Local energies for two electrons on an open ladder of three rungs

The bonds ⟨ij⟩ are 1–2, 1–3, 2–4, 3–4, 3–5, 4–6, 5–6. An up and a down electron hop with amplitude −t, and have energy U on the same site and V on bonded sites. Enclose the lowest eigenvalue E₀ for
  (a) t = 2; U = 6; V = 3
  (b) t = 1 on 3–4, 2 on 1–2, 5–6 and 3 elsewhere; U = 2; V = 3
  (c) t = 2; U = 3; V = 2

Bounds are rounded outwards (lower ones down, upper ones up). Percentages come from the rounded numbers as printed.

(a) Let ψ depend on the particles' sites, in the order named. No off-diagonal element is positive, so by Perron–Frobenius some ground state is nonnegative and has every symmetry. Up to the site permutations (1 5)(2 6) and (1 2)(3 4)(5 6), and exchanging the electrons, the amplitudes (with their weights) are ψ₁ on [1,1] (4), ψ₂ on [1,2] (4), ψ₃ on [1,3] (8), ψ₄ on [1,4] (8), ψ₅ on [1,5] (4), ψ₆ on [1,6] (4), ψ₇ on [3,3] (2), ψ₈ on [3,4] (2). The weight w counts the configurations that share an amplitude. H is symmetric for the squared norm Σ wψ², and ⟨H⟩ = Σ wψ(Hψ)/Σ wψ². On the amplitudes, H acts as
  (Hψ)₁ = 6ψ₁ − 4ψ₂ − 4ψ₃
  (Hψ)₂ = −4ψ₁ + 3ψ₂ − 4ψ₄
  (Hψ)₃ = −2ψ₁ + 3ψ₃ − 4ψ₄ − 2ψ₅ − 2ψ₇
  (Hψ)₄ = −2ψ₂ − 4ψ₃ − 2ψ₆ − 2ψ₈
  (Hψ)₅ = −4ψ₃ − 4ψ₆
  (Hψ)₆ = −4ψ₄ − 4ψ₅
  (Hψ)₇ = −8ψ₃ + 6ψ₇ − 4ψ₈
  (Hψ)₈ = −8ψ₄ − 4ψ₇ + 3ψ₈
The row sums are −2, −5, −7, −10, −8, −8, −6, −9, so E₀ ≥ −10 (Gershgorin).

For any positive ψ, the lowest level is a weighted average of the entry-by-entry ratios Hψ/ψ, as the overlap of ψ with that nonnegative ground state shows. So the least ratio is a lower bound (Barta), while ⟨H⟩ is an upper bound. ψ = (2, 3, 4, 5, 5, 5, 4, 5) gives Hψ = (−16, −19, −30, −42, −36, −40, −28, −41), with ratios of about −8, −6.33, −7.5, −8.4, −7.2, −8, −7, −8.2. The least gives E₀ ≥ −42/5 = −8.4, and ⟨H⟩ = (−128 − 228 − 960 − 1680 − 720 − 800 − 224 − 410)/(16 + 36 + 128 + 200 + 100 + 100 + 32 + 50) = −2575/331 ≤ −7.7794.

ψ = (3, 4, 6, 8, 7, 8, 6, 8) gives Hψ = (−22, −32, −46, −64, −56, −60, −44, −64), with ratios of about −7.33, −8, −7.67, −8, −8, −7.5, −7.33, −8. The least gives E₀ ≥ −8, and ⟨H⟩ = (−264 − 512 − 2208 − 4096 − 1568 − 1920 − 528 − 1024)/(36 + 64 + 288 + 512 + 196 + 256 + 72 + 128) = −1515/194 ≤ −7.8092.

Hence −8 ≤ E₀ ≤ −7.8092, a gap of 2.4% of the trial energy's depth below the best unsymmetrized configuration (at 0). Numerically (uncertified) E₀ ≈ −7.8141, so the lower bound has 97% of the slack.

(b) Now
  (Hψ)₁ = 2ψ₁ − 4ψ₂ − 6ψ₃
  (Hψ)₂ = −4ψ₁ + 3ψ₂ − 6ψ₄
  (Hψ)₃ = −3ψ₁ + 3ψ₃ − 3ψ₄ − 3ψ₅ − 3ψ₇
  (Hψ)₄ = −3ψ₂ − 3ψ₃ − 3ψ₆ − 3ψ₈
  (Hψ)₅ = −6ψ₃ − 4ψ₆
  (Hψ)₆ = −6ψ₄ − 4ψ₅
  (Hψ)₇ = −12ψ₃ + 2ψ₇ − 2ψ₈
  (Hψ)₈ = −12ψ₄ − 2ψ₇ + 3ψ₈
The row sums are −8, −7, −9, −12, −10, −10, −12, −11, so E₀ ≥ −12.

ψ = (3, 3, 4, 5, 4, 5, 5, 5) gives Hψ = (−30, −33, −39, −51, −44, −46, −48, −55), with ratios −10, −11, −9.75, −10.2, −11, −9.2, −9.6, −11. The least gives E₀ ≥ −11, and ⟨H⟩ = (−360 − 396 − 1248 − 2040 − 704 − 920 − 480 − 550)/(36 + 36 + 128 + 200 + 64 + 100 + 50 + 50) = −3349/332 ≤ −10.0873.

ψ = (10, 11, 13, 17, 14, 16, 16, 18) gives Hψ = (−102, −109, −132, −174, −142, −158, −160, −182), with ratios of about −10.2, −9.91, −10.15, −10.24, −10.14, −9.875, −10, −10.11. The least gives E₀ ≥ −174/17 ≥ −10.2353, and ⟨H⟩ = (−4080 − 4796 − 13728 − 23664 − 7952 − 10112 − 5120 − 6552)/(400 + 484 + 1352 + 2312 + 784 + 1024 + 512 + 648) ≤ −10.1122.

Hence −10.2353 ≤ E₀ ≤ −10.1122, a gap of 1.2% of the trial energy's depth below the best unsymmetrized configuration (at 0). Numerically E₀ ≈ −10.1134, so the lower bound has over 99% of the slack.

(c) Now
  (Hψ)₁ = 3ψ₁ − 4ψ₂ − 4ψ₃
  (Hψ)₂ = −4ψ₁ + 2ψ₂ − 4ψ₄
  (Hψ)₃ = −2ψ₁ + 2ψ₃ − 4ψ₄ − 2ψ₅ − 2ψ₇
  (Hψ)₄ = −2ψ₂ − 4ψ₃ − 2ψ₆ − 2ψ₈
  (Hψ)₅ = −4ψ₃ − 4ψ₆
  (Hψ)₆ = −4ψ₄ − 4ψ₅
  (Hψ)₇ = −8ψ₃ + 3ψ₇ − 4ψ₈
  (Hψ)₈ = −8ψ₄ − 4ψ₇ + 2ψ₈
The row sums are −5, −6, −8, −10, −8, −8, −9, −10, so E₀ ≥ −10.

ψ = (3, 3, 4, 5, 4, 4, 5, 6) gives Hψ = (−19, −26, −36, −42, −32, −36, −41, −48), with ratios of about −6.33, −8.67, −9, −8.4, −8, −9, −8.2, −8. The least gives E₀ ≥ −9, and ⟨H⟩ = (−228 − 312 − 1152 − 1680 − 512 − 576 − 410 − 576)/(36 + 36 + 128 + 200 + 64 + 64 + 50 + 72) = −2723/325 ≤ −8.3784.

ψ = (9, 10, 14, 17, 14, 15, 17, 20) gives Hψ = (−69, −84, −120, −146, −116, −124, −141, −164), with ratios of about −7.67, −8.4, −8.57, −8.59, −8.29, −8.27, −8.29, −8.2. The least gives E₀ ≥ −146/17 ≥ −8.5883, and ⟨H⟩ = (−2484 − 3360 − 13440 − 19856 − 6496 − 7440 − 4794 − 6560)/(324 + 400 + 1568 + 2312 + 784 + 900 + 578 + 800) ≤ −8.4046.

Hence −8.5883 ≤ E₀ ≤ −8.4046, a gap of 2.2% of the trial energy's depth below the best unsymmetrized configuration (at 0). Numerically E₀ ≈ −8.4087, so the lower bound has 98% of the slack.